Sums of squares for a spin-½ chain with XXZ, ZXX, YYZ, ZYY and ZZ terms

Each site n ∈ ℤ has a spin ½, with Pauli matrices Xₙ, Yₙ, Zₙ, and

H = Σₙ [XₙXₙ₊₁Zₙ₊₂ + ZₙXₙ₊₁Xₙ₊₂ − 1.5 (YₙYₙ₊₁Zₙ₊₂ + ZₙYₙ₊₁Yₙ₊₂) − 0.5 ZₙZₙ₊₁].

Bound the ground-state energy per site, e, by writing H as a constant plus squares.

Bounds are rounded outwards (lower ones down, upper ones up), but values after ≈ are rounded to the nearest. Gaps come from the printed numbers.

Term by term, e ≥ −5.5. Anticommuting terms do better, with a term shared among its translates where that helps: (0.5X₁X₂Z₃ − 0.5Z₂Z₃ + 0.5X₃X₄Z₅)² = 0.75, (−0.5Y₁Y₂Z₃ − 0.5Y₂Y₃Z₄ − 0.5Y₃Y₄Z₅)² = 0.75, ((1/3)Z₁X₂X₃ + (1/3)Z₂X₃X₄ + (1/3)Z₃X₄X₅)² = 1/3 and (−0.5Z₁Y₂Y₃ − 0.5Z₂Y₃Y₄ − 0.5Z₃Y₄Y₅)² = 0.75, so e ≥ −√0.75 − √0.75 − √(1/3) − √0.75 ≥ −3.176.

A square A†A has a nonnegative mean, and a Pauli string's lies in [−1, 1]. Write ≃ for equality once summed over translates.
A = 7 − 3Z₃Z₄ + 2Z₁X₂X₃ − 3Z₁Y₂Y₃ + 2Z₃X₄X₅ − 3Z₃Y₄Y₅ has A†A = 84 + 12Z₂Z₃ − 42Z₃Z₄ + 12Z₄Z₅ + 28Z₁X₂X₃ − 42Z₁Y₂Y₃ + 28Z₃X₄X₅ − 42Z₃Y₄Y₅ ≃ 84 − 18Z₁Z₂ + 56Z₁X₂X₃ − 84Z₁Y₂Y₃.
B = 3 − Z₂Z₃ + X₁X₂Z₃ − Y₁Y₂Z₃ + X₃X₄Z₅ − Y₃Y₄Z₅ has B†B = 14 + 2Z₁Z₂ − 6Z₂Z₃ + 2Z₃Z₄ + 6X₁X₂Z₃ − 6Y₁Y₂Z₃ + 6X₃X₄Z₅ − 6Y₃Y₄Z₅ ≃ 14 − 2Z₁Z₂ + 12X₁X₂Z₃ − 12Y₁Y₂Z₃.
C = 1 − Y₁Y₂Z₃ − Y₂Y₃Z₄ − Y₃Y₄Z₅ has C†C = 4 − 2Y₁Y₂Z₃ − 2Y₂Y₃Z₄ − 2Y₃Y₄Z₅ ≃ 4 − 6Y₁Y₂Z₃.
The summand of H is then ≃ (1/56) A†A + (1/12) B†B + (1/12) C†C − 3 − (1/84) Z₁Z₂, so e ≥ −3 − 1/84 = −253/84 ≈ −3.0119.

Matrix-product states of bond dimension χ give e ≤ −2.407 (χ = 2), −2.636 (χ = 4), −2.644 (χ = 8) and −2.645 (χ = 16 to 32). From its unrounded means, the best has ⟨A†A⟩ = 7.67, ⟨B†B⟩ = 1.55 and ⟨C†C⟩ = 1.15. With their weights these contribute 0.137 + 0.129 + 0.096 = 0.362 to its excess of about 0.367 over −253/84, and the leftover strings the rest. The best product state found has −1.338, which puts the correlation energy at about 1.307. Gaps to −2.645 below are fractions of that.

A semidefinite program finds the best squares built from all strings, of limited length, in a window of sites, with leftover terms of H bounded by their size:

most factors | most sites spanned | window | strings | e ≥ | gap | time
1 | 1 | 4 | 13 | −5.5 | 218% | 0.02 s
1 | 1 | 12 | 37 | −5.5 | 218% | 0.02 s
2 | 2 | 4 | 40 | −3.795 | 88% | 0.02 s
2 | 2 | 10 | 112 | −3.345 | 54% | 0.07 s
2 | 3 | 6 | 100 | −3.127 | 37% | 0.05 s
3 | 3 | 4 | 112 | −3.795 | 88% | 0.04 s
3 | 3 | 6 | 208 | −2.802 | 12% | 0.2 s
2 | 3 | 10 | 184 | −3.047 | 31% | 0.2 s
3 | 3 | 8 | 304 | −2.790 | 11% | 1 s
3 | 3 | 12 | 496 | −2.765 | 9.2% | 6 s
3 | 4 | 6 | 397 | −2.779 | 10% | 1 s
4 | 4 | 6 | 640 | −2.778 | 10% | 4 s

So −2.765 ≤ e ≤ −2.645. The lower bound comes from the row (3, 3, 12), by a separate certificate that is not printed.

uncertified mean | best row's optimum | trial state
XₙXₙ₊₁Zₙ₊₂ | −0.496 | −0.468
ZₙXₙ₊₁Xₙ₊₂ | −0.496 | −0.468
YₙYₙ₊₁Zₙ₊₂ | 0.502 | 0.475
ZₙYₙ₊₁Yₙ₊₂ | 0.502 | 0.475
ZₙZₙ₊₁ | 0.532 | 0.566